12 + 3 + 1 unequal charges on the sphere S² with the Coulomb repulsion 1/r

16 classical particles lie on the unit sphere in ℝ³: 12 of kind A with charge q = 1, 3 of kind B with charge q = 4 and 1 of kind C with charge q = 10. A pair at chord distance r has the energy qq′ times 1/r. Enclose the lowest total energy E₀.

Bounds are rounded outwards (lower ones down, upper ones up). Unless stated otherwise, gaps come from the printed bounds.

With t = x·y = 1 − r²/2, two unit charges have f(t) = 1/(2 − 2t)^(1/2). The zonal polynomials of S² are P₁ = t, P₂ = (3t² − 1)/2, P₃ = (5t³ − 3t)/2, P₄ = (35t⁴ − 30t² + 3)/8, … By the addition theorem, Σ_ij z_i z_j P_k(t_ij) ≥ 0 for any weights z.

First take z = q. Then any h = Σ c_k P_k ≤ f with c₁, c₂, … ≥ 0 gives E₀ ≥ [1156c₀ − 160h(1)]/2, as Σq = 34 and Σq² = 160. That is the Delsarte–Yudin problem for M = 289/40 ≈ 7.225 equal particles. If their low multipoles vanished, a particle's partners would have Σ t^j = M⟨t^j⟩ − 1, with the uniform average ⟨t^j⟩, that is −1, 1.4083, −1, 0.445, … The best h of degree m touches f at the nodes t of their Gauss or Radau rule, with weights w, and proves 80 Σ w f. The table uses the unrounded t and w.
m | t (w) | f(t) | lower bound
1 | −0.161 (6.23) | 0.6564 | 326.8
2 | −1 (1.38), 0.078 (4.85) | 0.5000, 0.7365 | 340.6
3 | −0.782 (2.13), 0.162 (4.1) | 0.5297, 0.7724 | 343.3

A single h touches f at the same t for all pairs, whatever their charges. Instead give pairs of the kinds a and b their own h_ab = c_ab + Σ G_k[a, b] P_k ≤ f. If the matrices G_k are positive semidefinite, each multipole term T_k = ½ Σ_ij q_i q_j G_k[a_i, a_j] P_k(t_ij) is nonnegative, and E is a constant plus Σ_pairs qq′(f − h_ab) + Σ T_k. A certificate of degree 3, checked in interval arithmetic, is
h_AA = 0.82404 + 0.5793 P₁ + 0.3549 P₂ + 0.1895 P₃
h_AB = 0.81763 + 0.5046 P₁ + 0.2529 P₂ + 0.0935 P₃
h_AC = 0.77449 + 0.3859 P₁ + 0.1349 P₂ + 0.0235 P₃
h_BB = 0.79498 + 0.4396 P₁ + 0.1804 P₂ + 0.0463 P₃
h_BC = 0.75159 + 0.3362 P₁ + 0.0962 P₂ + 0.0116 P₃
The lone C has no pair of its own, and G_k[C, C] = 0.2572, 0.0514, 0.003. The G_k pass an exact positivity test, with determinants 3.0×10⁻⁹, 6.3×10⁻⁹, 2.7×10⁻⁹. The constant is qq′c_ab for each pair, less ½q² Σ_k G_k[a, a] for each particle:
E₀ ≥ 66 × 0.82404 + 144 × 0.81763 + 120 × 0.77449 + 48 × 0.79498 + 120 × 0.75159 − 6 × 1.1237 − 24 × 0.6663 − 50 × 0.3116 = 355.1006.

Semidefinite programs give the best certificates. The middle columns are the dual optimum's nearest shell with at least 0.05 partners, as t (partners), and are uncertified.
degree | A around A | A around B | A around C | B around B | B around C | lower bound | seconds
1 | 0.07 (11) | −0.023 (12) | −0.235 (12) | −0.124 (2) | −0.357 (3) | 330.2 | 0.1
2 | 0.405 (9.54) | 0.27 (8.44) | −0.052 (8.46) | 0.107 (1.72) | −0.275 (3) | 347.4 | 0.2
3 | 0.617 (6.36) | 0.428 (5.84) | −0.025 (10.84) | 0.193 (2) | −0.265 (2.04) | 355.13 | 0.2
4 | 0.691 (4.42) | 0.464 (5.84) | 0.138 (9.38) | 0.202 (1.81) | −0.243 (1.18) | 357.95 | 0.3
6 | 0.754 (2.75) | 0.517 (5.87) | 0.198 (8.84) | 0.191 (1.53) | −0.288 (0.37) | 359.658 | 0.4
10 | 0.753 (2.48) | 0.541 (5.54) | 0.225 (8.37) | 0.217 (1.23) | −0.602 (3) | 359.958 | 0.8
18 | 0.753 (2.44) | 0.542 (5.61) | 0.225 (8.35) | 0.218 (1.14) | −0.595 (3) | 359.963 | 1.6

The best of 800 numerical descents (point group C3v) has its nearest pairs in these ranges (up to four in a row).
pairs | t (partners) | energy of all such pairs
A around A | 0.79 to 0.74 (2.5), 0.4 (1), 0.26 (0.5), 0.18 (1) | 55.665
A around B | 0.57 to 0.56 (3), 0.4 (2), −0.05 (2), −0.44 to −0.49 (3) | 110.710
A around C | 0.21 to 0.2 (9), −0.33 (3) | 89.888
B around B | 0.24 (2) | 38.853
B around C | −0.7 (3) | 65.062
So 359.963 ≤ E₀ ≤ 360.178. Relative to the correlation energy (the 137.8 saved over random positions), the gap is 12% with a single h of degree 3, and with matrices 22% at degree 1, 9.3% at 2, 3.7% at 3, 1.6% at 4, 0.38% at 6, 0.16% at 10 and 0.16% at 18.

From unrounded values, the last gap comes from f − h on AB pairs (28%), f − h on AA pairs (19%), T₆ (10%), T₅ (8%) and other terms, each no larger (35% in all). In the degree-18 certificate, the top eigenvectors of G₁, G₂, …, times the charges, weight a C 6.05, 2.99, 0.43, −1.11, −1.37, −0.46, 1.12 times as much as an A, against the charge ratio 10.